The Lipkin–Meshkov–Glick model with 80 fermions: bounds from sums of squares

80 fermions occupy two 80-fold levels a distance 100 apart, in the multiplet of largest quasi-spin. They have the pair-scattering term −(S₊² + S₋²)/2 and an exchange term −0.5 (S_x² + S_y²). On the 81 states of S = 40, with [S_x, S_y] = iS_z,
H = −1.5 S_x² + 0.5 S_y² + 100 S_z.
Bound the lowest eigenvalue E.

Bounds are rounded outwards (lower ones down, upper ones up). Gaps and percentages come from the printed numbers, unless stated otherwise.

A coherent state along the unit vector n has ⟨S_x²⟩ = 1580 n_x² + 20, so ⟨H⟩ = −2370 n_x² + 790 n_y² + 4000 n_z − 20. At n = (0.54, 0, −√0.7084), E ≤ −4077.7. At the unrounded minimum the curvatures of ⟨H⟩/S are 34.11 and 158.0, so harmonic fluctuations would lower its −4077.76 by (√158.0 − √34.11)²/4, to −4089.08 (uncertified). With m the projection on the unrounded best n, the states m = 39 and 38 lie 96.1 and 192 above m = 40, and |⟨40|H|38⟩| ≈ 44.1. Mixing m ≥ 38 gives E ≤ −4087.43, m ≥ 36 gives E ≤ −4089.25, m ≥ 32 gives E ≤ −4090.11 and m ≥ 24 gives E ≤ −4090.36.

Berezin–Lieb. H is an integral over coherent-state projectors, which resolve the identity, of a function found by S_x → 41 n_x and S_x² → 41·41.5 n_x² − 20.5. So E is at least that function's minimum on the sphere. The function is −2552.25 n_x² + 850.75 n_y² + 4100 n_z + 20.5. Adding 2552.25 (n² − 1) and completing squares, E ≥ 20.5 − 2552.25 − 2050²/2552.25 ≥ −4178.4.

Real squares. Adding 1.5 times the Casimir S_x² + S_y² + S_z² = 1640 gives H + 2460 = 2 S_y² + 1.5 S_z² + 100 S_z. Completing each square, E ≥ −2460 − 50²/1.5 ≥ −4126.7. Equality would need the sharp values S_y = 0 and S_z ≈ −33.3, against ΔS_x ΔS_y ≥ |⟨S_z⟩|/2 ≈ 16.65.

Complex squares are positive too, and bring in the commutators:
A = 0.002 S_x − 0.06 iS_y, A†A = 0.000004 S_x² + 0.0036 S_y² + 0.00012 S_z,
B = 1.502 S_z + 49.97, B†B = 2.256004 S_z² + 150.10988 S_z + 2497.0009.
With 1.502 times the Casimir,
H + 2463.28 = 0.002 S_x² + 2.002 S_y² + 1.502 S_z² + 100 S_z = A†A/0.002 + B†B/1.502 + r S_y² − 49.97²/1.502,
where r = 2.002 − 0.06²/0.002 ≈ 0.20 > 0. So E ≥ −2463.28 − 49.97²/1.502 ≥ −4125.74.

Diagonalization gives E ≤ −4091.381, which is about 13.6 below the best coherent state's −4077.76. Gaps are shares of that 13.6. The ground state's unrounded moments give ⟨A†A/0.002⟩ ≈ 11, ⟨B†B/1.502⟩ ≈ 22 and ⟨r S_y²⟩ ≈ 1.4. The harmonic estimate is too high by 17%. The best sums of squares of polynomials of degree d in the spin give these bounds, beside the (uncertified) moments of their dual solutions. Each row has its own certificate, which isn't printed, so d = 1 can beat the rounded squares above.
d | operators | E ≥ | gap | ⟨S_x²⟩ | ⟨S_y²⟩ | ⟨S_z²⟩ | ⟨S_z⟩ | time
1 | 4 | −4125.622 | 252% | 532.64 | 0.52 | 1106.84 | −33.27 | 10 ms
2 | 9 | −4093.819 | 18% | 421.84 | 5.89 | 1212.27 | −34.64 | 60 ms
3 | 16 | −4091.860 | 3.5% | 420.64 | 6.65 | 1212.71 | −34.64 | 0.1 s
4 | 25 | −4091.461 | 0.59% | 419.16 | 6.77 | 1214.08 | −34.66 | 0.4 s
exact | – | −4091.382 | – | 418.01 | 6.74 | 1215.25 | −34.68 | –

For other spins, with the linear terms multiplied by S/40, the energy, that scale and each method's gap are below. The row S = 40 uses the figures above, and the others unrounded ones.
S | E ≤ | scale | Berezin–Lieb | real squares | d = 1 | d = 2
10 | −262.9 | 5.77 | 363% | 108% | 94% | 0.58%
20 | −1032.1 | 9.75 | 427% | 149% | 139% | 3.8%
40 | −4091.3 | 13.6 | 640% | 260% | 252% | 18%
80 | −16311.8 | 23.2 | 756% | 322% | 317% | 18%